Forces and potentials from energy bounds for ¹Σg⁺, ³Σu⁺ and ³Σg⁺ in two electrons on two charges 5/4 at R = 0.8 bohr

Two electrons move in the continuum around fixed point charges: X(1) and X(2) are a distance R apart, where R = 0.8. In atomic units Ĥ = h₁ + h₂ + 1/r₁₂, with h = −∇²/2 − (5/4)/r_X(1) − (5/4)/r_X(2). Energies omit the Coulomb energy among the centres, (25/16)/0.8 ≈ 1.953. The point group is D∞h, of whose rotations about the z axis only multiples of 45° are used to sort the states. In each of the sectors ¹Σg⁺ (totally symmetric), ³Σu⁺ (transforming like z) and ³Σg⁺, the levels are E₀ ≤ E₁ ≤ …, with each multiplet counted once. What does an enclosure of E₀ prove about the exact state?

Bounds are rounded outwards (lower ones and ρ down, upper ones up), and the factor 2λ + 2c − s is rounded up. Relative widths come from the printed numbers.

Certified lower bounds on the levels of h include −2.2685 (1σg), −0.8826 (1σu), −0.6609 (2σg), −0.3740 (2σu), −0.3519 (3σg), −0.3101 (4σg) and −0.2063 (3σu). Their sums bound the levels of Ĥ, as the repulsion is positive. Bazley's projection, 1/r₁₂ ≥ (Q r₁₂ Q)⁻¹ with Q spanned by the pairs of 43 orbitals, restores part of it:

sector | some low configurations without repulsion | Bazley's E₀ ≥ | Bazley's E₁ ≥
¹Σg⁺ | (1σg)² −4.5370, 1σg 2σg −2.9294, 1σg 3σg −2.6204 | −3.5722 | −2.5455
³Σu⁺ | 1σg 1σu −3.1511, 1σg 2σu −2.6425, 1σg 3σu −2.4748 | −2.6448 | −2.4305
³Σg⁺ | 1σg 2σg −2.9294, 1σg 3σg −2.6204, 1σg 4σg −2.5786 | −2.5810 | −2.4305

A normalized ψ of K correlated Gaussians has λ = ⟨Ĥ⟩ and r = (Ĥ − λ)ψ. Even with half its kinetic energy, h is certified to stay above −3.5. So with T the electrons' kinetic energy and any s > 0, Ĥ + c ≥ (T + s)/2 for c = 7 + s/2. Given ρ ≤ E₁ and μ ≥ ⟨r|(Ĥ + c)⁻¹|r⟩, the weighted Temple inequality bounds λ − E₀ by ε = μ(ρ + c)/(ρ − λ). Where Bazley's bound on E₀ is closer, ε is the distance to that. The part χ of ψ orthogonal to the exact state lies above ρ and has ⟨χ|Ĥ − E₀|χ⟩ ≤ ε, so ‖χ‖² ≤ b = ε/(ρ − λ) and ⟨χ|T|χ⟩ ≤ τ = 2ε + (2λ + 2c − s)b. By hydrogen's inequality ⟨χ|1/r|χ⟩ ≤ ‖χ‖‖∇χ‖, its 1/r₁₂ is at most √(bτ), and its Σ1/r over both electrons twice that. For an operator A ≥ 0, √⟨A⟩ obeys the triangle inequality, so the exact mean lies between the two values (√⟨ψ|A|ψ⟩ ± √⟨χ|A|χ⟩)², once the larger is divided by 1 − b. Each step is rounded outwards, with μ covering the rounding of λ, and each ± has one more unit in its last digit for the rounding of the root before it.

¹Σg⁺ has ρ = −2.546, s = 2 and c = 8. Some smaller bases give:

K | λ | μ | ε | b | τ | √(T in ψ) ± √τ | exact T
16 | −3.53627 | 0.000799 | 0.00441 | 0.00446 | 0.0398 | 1.549 ± 0.201 | [1.8, 3.1]
32 | −3.536563 | 6.58×10⁻⁵ | 0.000363 | 0.000367 | 0.00327 | 1.5489 ± 0.0573 | [2.22, 2.59]
64 | −3.5365858 | 3.70×10⁻⁶ | 0.0000204 | 2.06×10⁻⁵ | 0.000184 | 1.5489 ± 0.0137 | [2.356, 2.442]

At K = 128 (19 s), λ = −3.53658701 and μ = 3.79×10⁻⁷. Rounding up, ε = 0.00000209, b = 0.00000209/0.99058701 = 2.11×10⁻⁶, τ = 2·0.00000209 + 6.93·2.11×10⁻⁶ = 1.89×10⁻⁵ and √(bτ) = 6.32×10⁻⁶.

A | mean in ψ | its root ± √(bound in χ) | exact mean | relative width
T | 2.399166 | 1.54892 ± 0.00436 | [2.385, 2.413] | 1.2%
1/r₁₂ | 0.893292 | 0.94514 ± 0.00253 | [0.8885, 0.8981] | 1.1%
Σ1/r_X(1) | 2.731618 | 1.65276 ± 0.00357 | [2.719, 2.744] | 0.92%

³Σu⁺ has ρ = −2.431, s = 2 and c = 8. Some smaller bases give:

K | λ | μ | ε | b | τ | √(T in ψ) ± √τ | exact T
32 | −2.64111 | 0.000290 | 0.00369 | 0.0176 | 0.161 | 1.432 ± 0.403 | [1.0, 3.5]
64 | −2.641226 | 2.24×10⁻⁵ | 0.000594 | 0.00283 | 0.0259 | 1.432 ± 0.162 | [1.61, 2.55]
128 | −2.6412334 | 2.53×10⁻⁶ | 0.0000671 | 0.000320 | 0.00293 | 1.4321 ± 0.0543 | [1.89, 2.22]

At K = 256 (63 s), λ = −2.6412342 and μ = 5.33×10⁻⁷. Rounding up, ε = 0.0000142, b = 0.0000142/0.2102342 = 6.76×10⁻⁵, τ = 2·0.0000142 + 8.72·6.76×10⁻⁵ = 0.000618 and √(bτ) = 0.000205.

A | mean in ψ | its root ± √(bound in χ) | exact mean | relative width
T | 2.05083 | 1.4321 ± 0.0250 | [1.97, 2.13] | 7.8%
1/r₁₂ | 0.44604 | 0.6679 ± 0.0145 | [0.426, 0.466] | 9.0%
Σ1/r_X(1) | 2.05524 | 1.4336 ± 0.0204 | [1.99, 2.12] | 6.3%

³Σg⁺ has ρ = −2.431, s = 2 and c = 8. Some smaller bases give:

K | λ | μ | ε | b | τ | √(T in ψ) ± √τ | exact T
16 | −2.5797 | 0.000286 | 0.0013 | 0.00875 | 0.0801 | 1.335 ± 0.285 | [1.1, 2.7]
32 | −2.579877 | 2.57×10⁻⁵ | 0.000962 | 0.00647 | 0.0592 | 1.335 ± 0.245 | [1.1, 2.6]
64 | −2.5798868 | 1.92×10⁻⁶ | 0.0000719 | 0.000483 | 0.00442 | 1.3347 ± 0.0666 | [1.60, 1.97]

At K = 128 (18 s), λ = −2.5798874 and μ = 3.57×10⁻⁷. Rounding up, ε = 0.0000134, b = 0.0000134/0.1488874 = 9.01×10⁻⁵, τ = 2·0.0000134 + 8.85·9.01×10⁻⁵ = 0.000825 and √(bτ) = 0.000273.

A | mean in ψ | its root ± √(bound in χ) | exact mean | relative width
T | 1.78136 | 1.3347 ± 0.0289 | [1.70, 1.86] | 9.0%
1/r₁₂ | 0.30686 | 0.5539 ± 0.0167 | [0.288, 0.326] | 12%
Σ1/r_X(1) | 1.86725 | 1.3665 ± 0.0235 | [1.80, 1.94] | 7.5%

The total energy E is E₀ ∈ [λ − ε, λ] plus the centres' own [1.9531, 1.9532]. The virial theorem gives the force on a uniform stretch, −R dE/dR = E + ⟨T⟩:

state | E | E + ⟨T⟩ | dE/dR | the frame tends to
¹Σg⁺ | [−1.5835, −1.5833] | [0.8015, 0.8297] | [−1.038, −1.001] | expand
³Σu⁺ | [−0.6882, −0.6880] | [1.2818, 1.4420] | [−1.81, −1.60] | expand
³Σg⁺ | [−0.6269, −0.6266] | [1.0731, 1.2334] | [−1.55, −1.34] | expand

The exact means are ordered as follows.
T: ³Σg⁺ < ³Σu⁺ < ¹Σg⁺
1/r₁₂: ³Σg⁺ < ³Σu⁺ < ¹Σg⁺
Σ1/r_X(1): ³Σg⁺ < ³Σu⁺ < ¹Σg⁺